Thermal correlation of the spin-½ XY ferromagnet in a field on the square–hexagon–dodecagon lattice at T = 4

The infinite square–hexagon–dodecagon lattice has sites A to L in each cell (x,y). The bonds are A–B, A–C, A–L(0,−1), B–D, B–K(1,−1), C–D, C–E, D–F, E–G, E–H, F–I, F–J, G–J(−1,0), G–K, H–I, H–K, I–L, J–L and their translates, where a bare letter means cell 0. Each site has Pauli matrices X, Y, Z, and H is the sum of −XᵢXⱼ − YᵢYⱼ over bonds and −Zᵢ over sites. Bound ⟨X₁X₂⟩, where spin 1 is on A and spin 2 is on B, in any equilibrium state at temperature T = 4 that has all of H's symmetries.

Bounds are rounded outwards (lower ones down, upper ones up), unless marked "about". Gaps come from the printed numbers.

In equilibrium no local operator a can lower the free energy, which gives the energy–entropy balance ⟨a†[H,a]⟩/T ≥ ⟨a†a⟩ ln(⟨a†a⟩/⟨aa†⟩). The right side is convex, and so at least its tangent (1 + t)⟨a†a⟩ − c⟨aa†⟩ whenever c ≥ eᵗ.

Number the nearby sites 3 = C, 4 = L(0,−1), 5 = D, 6 = K(1,−1). Then [H, X₁] = 2iZ₁Y₂ + 2iZ₁Y₃ + 2iZ₁Y₄ − 2iY₁ and [H, Z₁] = 2iY₁X₂ − 2iX₁Y₂ + 2iY₁X₃ − 2iX₁Y₃ + 2iY₁X₄ − 2iX₁Y₄, and so on. Symmetry, with complex conjugation, reduces the averages needed below to m₁ = ⟨X₁X₂⟩, m₂ = ⟨Z₁Z₂⟩, m₃ = ⟨X₁X₃⟩, m₄ = ⟨X₁X₄⟩, m₅ = ⟨X₂X₃⟩ and m₆ = ⟨X₂X₄⟩. Each inequality is scaled to whole numbers.

For a lower bound:
a = Z₂ − iX₁Y₂ + iY₁X₂ − Z₁ has ⟨a†a⟩ = 4 − 8m₁ − 4m₂, ⟨aa†⟩ = 4 + 8m₁ − 4m₂ and ⟨a†[H,a]⟩ = −16 + 32m₁ + 16m₂ + 16m₃ + 16m₄ − 16m₅ − 16m₆, and with t = 1, c = 11/4 gives −1 + 46m₁ + m₂ + 4m₃ + 4m₄ − 4m₅ − 4m₆ ≥ 0.
The positive operator (1 + X₂X₄)(1 − X₁X₄) gives 1 − m₁ − m₄ + m₆ ≥ 0.
The positive operator (1 + X₂X₃)(1 − X₁X₃) gives 1 − m₁ − m₃ + m₅ ≥ 0.
Added with weights 1, 4, 4, these make 7 + 38m₁ + m₂ ≥ 0. As no m exceeds 1 in size, m₁ ≥ −4/19, about −0.211.

For an upper bound:
a = X₂ + X₁ + iY₁Z₂ + iZ₁Y₂ has ⟨a†a⟩ = 4 + 8m₁ − 4m₂, ⟨aa†⟩ = 4 + 4m₂ and ⟨a†[H,a]⟩ = 8 + 16m₁ − 8m₂ + 16m₃ + 16m₄ + 16m₅ + 16m₆, and with t = 3/2, c = 9/2 gives 5 − 8m₁ + 13m₂ + 2m₃ + 2m₄ + 2m₅ + 2m₆ ≥ 0.
a = Z₂ + iX₁Y₂ − iY₁X₂ − Z₁ has ⟨a†a⟩ = 4 + 8m₁ − 4m₂, ⟨aa†⟩ = 4 − 8m₁ − 4m₂ and ⟨a†[H,a]⟩ = 16 + 32m₁ − 16m₂ + 16m₃ + 16m₄ + 16m₅ + 16m₆, and with t = 2, c = 15/2 gives 11 − 38m₁ − 11m₂ + 2m₃ + 2m₄ + 2m₅ + 2m₆ ≥ 0.
Added with weights 3, 4, these make 59 − 176m₁ − 5m₂ + 14m₃ + 14m₄ + 14m₅ + 14m₆ ≥ 0. As no m exceeds 1 in size, m₁ ≤ 15/22, about 0.682.

Imposing this for every a on k connected sites, at 12 equally spaced t up to ±1.375, with stationarity and positive density matrices on k + 1 sites, is a semidefinite program. Gaps are relative to the last interval's midpoint, 0.224.
k | shapes of k sites | unknown averages | m₁ ≥ | m₁ ≤ | gap | time
1 | 1 | 7 | −1.000 | 1.000 | 893% | 0.09 s
2 | 3 | 25 | −0.053 | 0.511 | 252% | 0.4 s
3 | 3 | 163 | 0.045 | 0.402 | 159% | 5 s

At k = 3, the range is [−0.874, 0.874] without the balance inequalities, [−0.030, 0.699] with only the negative t, [0.038, 0.403] with only the positive t, and [0.042, 0.446] with four t up to ±1.125. Leaving out stationarity changes neither end by as much as 0.001. At other temperatures, with the t spaced to suit, it is [0.051, 0.072] at T = 16, [0.072, 0.167] at T = 8, [−0.048, 0.670] at T = 2 and [−0.147, 0.787] at T = 1.